26 free fermions in an undecomino

· A B · C
D E F G H
I J K · ·

A to K are unit squares. Spinless fermions fill the lowest 26 levels λₙ of the continuum −∇² in their union, which has hard walls. Bound each level and the total energy. Is Weyl's two-term formula a bound?

Bounds are rounded outwards (lower ones down, upper ones up). Gaps and percentages come from the printed numbers.

With area 11, the Li–Yau bound on the sum is 2π×26²/11 ≥ 386.1. Cutting the region into rectangles, and freeing each side that isn't entirely wall, lowers every level. A rectangle's levels are π² times the sum of (half-waves/length)² along x and y:

piece | size | hard on | levels/π²
AB | 2×1 | left, right, top | (1/2)² + (1/2)² = 1/2; 1 + (1/2)² = 5/4; (1/2)² + (3/2)² = 5/2; (3/2)² + (1/2)² = 5/2; 1 + (3/2)² = 13/4; too high: 2² + (1/2)² = 17/4
CH | 1×2 | right, bottom, top | (1/2)² + (1/2)² = 1/2; (1/2)² + 1 = 5/4; (1/2)² + (3/2)² = 5/2; (3/2)² + (1/2)² = 5/2; (3/2)² + 1 = 13/4; too high: (1/2)² + 2² = 17/4
DEFIJK | 3×2 | left, bottom | (1/6)² + (1/4)² = 13/144; (1/2)² + (1/4)² = 5/16; (1/6)² + (3/4)² = 85/144; (5/6)² + (1/4)² = 109/144; (1/2)² + (3/4)² = 13/16; (5/6)² + (3/4)² = 181/144; (7/6)² + (1/4)² = 205/144; (1/6)² + (5/4)² = 229/144; (1/2)² + (5/4)² = 29/16; (7/6)² + (3/4)² = 277/144; (5/6)² + (5/4)² = 325/144; (3/2)² + (1/4)² = 37/16; (3/2)² + (3/4)² = 45/16; (7/6)² + (5/4)² = 421/144; (1/6)² + (7/4)² = 445/144; too high: (1/2)² + (7/4)² = 53/16
G | 1×1 | bottom, top | 0 + 1 = 1; 1 + 1 = 2; too high: 0 + 2² = 4

Hard partitions raise every level:

piece | size | levels/π²
ABEFJK | 2×3 | (1/2)² + (1/3)² = 13/36; (1/2)² + (2/3)² = 25/36; 1 + (1/3)² = 10/9; (1/2)² + 1 = 5/4; 1 + (2/3)² = 13/9; 1 + 1 = 2; (1/2)² + (4/3)² = 73/36; (3/2)² + (1/3)² = 85/36; (3/2)² + (2/3)² = 97/36; 1 + (4/3)² = 25/9; (1/2)² + (5/3)² = 109/36; (3/2)² + 1 = 13/4; 1 + (5/3)² = 34/9; (3/2)² + (4/3)² = 145/36; 2² + (1/3)² = 37/9; (1/2)² + 2² = 17/4; 2² + (2/3)² = 40/9; too high: 1 + 2² = 5
CH, DI | 1×2 | 1 + (1/2)² = 5/4; 1 + 1 = 2; 1 + (3/2)² = 13/4; 2² + (1/2)² = 17/4; too high: 1 + 2² = 5
G | 1×1 | 1 + 1 = 2; too high: 1 + 2² = 5

Crouzeix–Raviart levels μₙ on triangles of diameter at most h give 1/λₙ ≤ 1/μₙ + (0.1893h)² (Liu). This proves λ₂₉ ≥ 42.5, which lets the Lehmann–Goerisch method turn 28 piecewise polynomial Ritz functions into lower bounds. Level by level, there are four lower bounds and two upper ones:

n | ≥ cut | ≥ enclosing 5×3 box | ≥ Liu | ≥ Lehmann | ≤ Ritz | ≤ partitioned
1 | 0.89 | 1.49 | 2.57 | 2.5888 | 2.5889 | 3.57
2 | 3.08 | 2.67 | 5.35 | 5.3726 | 5.3727 | 6.86
3 | 4.93 | 4.64 | 6.94 | 6.9807 | 6.9808 | 10.97
4 | 4.93 | 4.78 | 9.11 | 9.1982 | 9.1983 | 12.34
5 | 5.82 | 5.96 | 9.94 | 10.0302 | 10.0303 | 12.34
6 | 7.47 | 7.41 | 10.93 | 10.9976 | 10.9977 | 12.34
7 | 8.01 | 7.93 | 13.05 | 13.1322 | 13.1323 | 14.26
8 | 9.86 | 10.26 | 13.83 | 13.9202 | 13.9204 | 19.74
9 | 12.33 | 10.70 | 14.91 | 15.0088 | 15.0089 | 19.74
10 | 12.33 | 10.96 | 16.69 | 16.8225 | 16.8226 | 19.74
11 | 12.40 | 11.44 | 19.30 | 19.4934 | 19.4935 | 19.74
12 | 14.05 | 13.42 | 19.44 | 19.6100 | 19.6101 | 20.02
13 | 15.69 | 14.25 | 19.60 | 19.7392 | 19.7393 | 23.31
14 | 17.88 | 15.30 | 22.70 | 22.9474 | 22.9475 | 26.60
15 | 18.98 | 16.18 | 23.94 | 24.2221 | 24.2224 | 27.42
16 | 19.73 | 17.94 | 25.51 | 25.8279 | 25.8282 | 29.89
17 | 22.27 | 18.59 | 27.89 | 28.2294 | 28.2298 | 32.08
18 | 22.82 | 19.12 | 28.37 | 28.6926 | 28.6931 | 32.08
19 | 24.67 | 19.73 | 29.30 | 29.6866 | 29.6870 | 32.08
20 | 24.67 | 20.44 | 29.66 | 30.0520 | 30.0525 | 37.29
21 | 24.67 | 21.09 | 30.80 | 31.2644 | 31.2651 | 39.76
22 | 24.67 | 23.73 | 33.56 | 34.0951 | 34.0965 | 40.58
23 | 27.75 | 23.86 | 35.23 | 35.7316 | 35.7347 | 41.95
24 | 28.85 | 24.08 | 36.23 | 36.8654 | 36.8685 | 41.95
25 | 30.49 | 26.36 | 37.95 | 38.5889 | 38.5946 | 41.95
26 | 32.07 | 27.41 | 39.61 | 40.4238 | 40.4363 | 43.87

Below, bracketing sums the cut and partitioned columns, and the finer Liu row and the last row sum theirs. The other rows are separate runs. Rows with a polynomial degree use Lehmann–Goerisch and Ritz, on meshes that are plain or graded towards the re-entrant corners. Liu's totals are compared with the last upper bound.

method | size | total ≥ | total ≤ | gap/upper | time
bracketing | 4 and 4 pieces | 431 | 663 | 35% | –
Liu, h = 0.35 | 492 edges | 480.2 | – | 16% | 60 ms
Liu, h = 0.088 | 8304 edges | 562.4 | – | 1.3% | 1.3 s
degree 2 | 141 functions | no bound, as Ritz value 28 is 44.77 | 606.3 | – | 10 ms
degree 3 | 343 functions | 530 | 573 | 7.5% | 30 ms
degree 3, graded | 751 functions | 544 | 572 | 4.9% | 80 ms
degree 5, graded | 3331 functions | 569.521 | 569.552 | 0.0054% | 0.3 s

With perimeter 18, Weyl's (11λ − 18√λ)/(4π) = n − 1/2 gives 3.73, 5.58, 7.27, 8.87, 10.4, 11.9, 13.4, 14.9, 16.3, 17.7, 19.2, 20.6, 21.9, 23.3, 24.7, 26.1, 27.4, 28.8, 30.1, 31.5, 32.8, 34.1, 35.4, 36.8, 38.1, 39.4. It is over 0.6% too high for n = 1, 2, 3, 5, 6, 7, 8, 9, 10, 12, 13, 14, 15, 16, 19, 20 and 21 and over 0.6% too low for n = 4, 11, 17, 23, 25 and 26, so it bounds the levels from neither side. Its total is 580.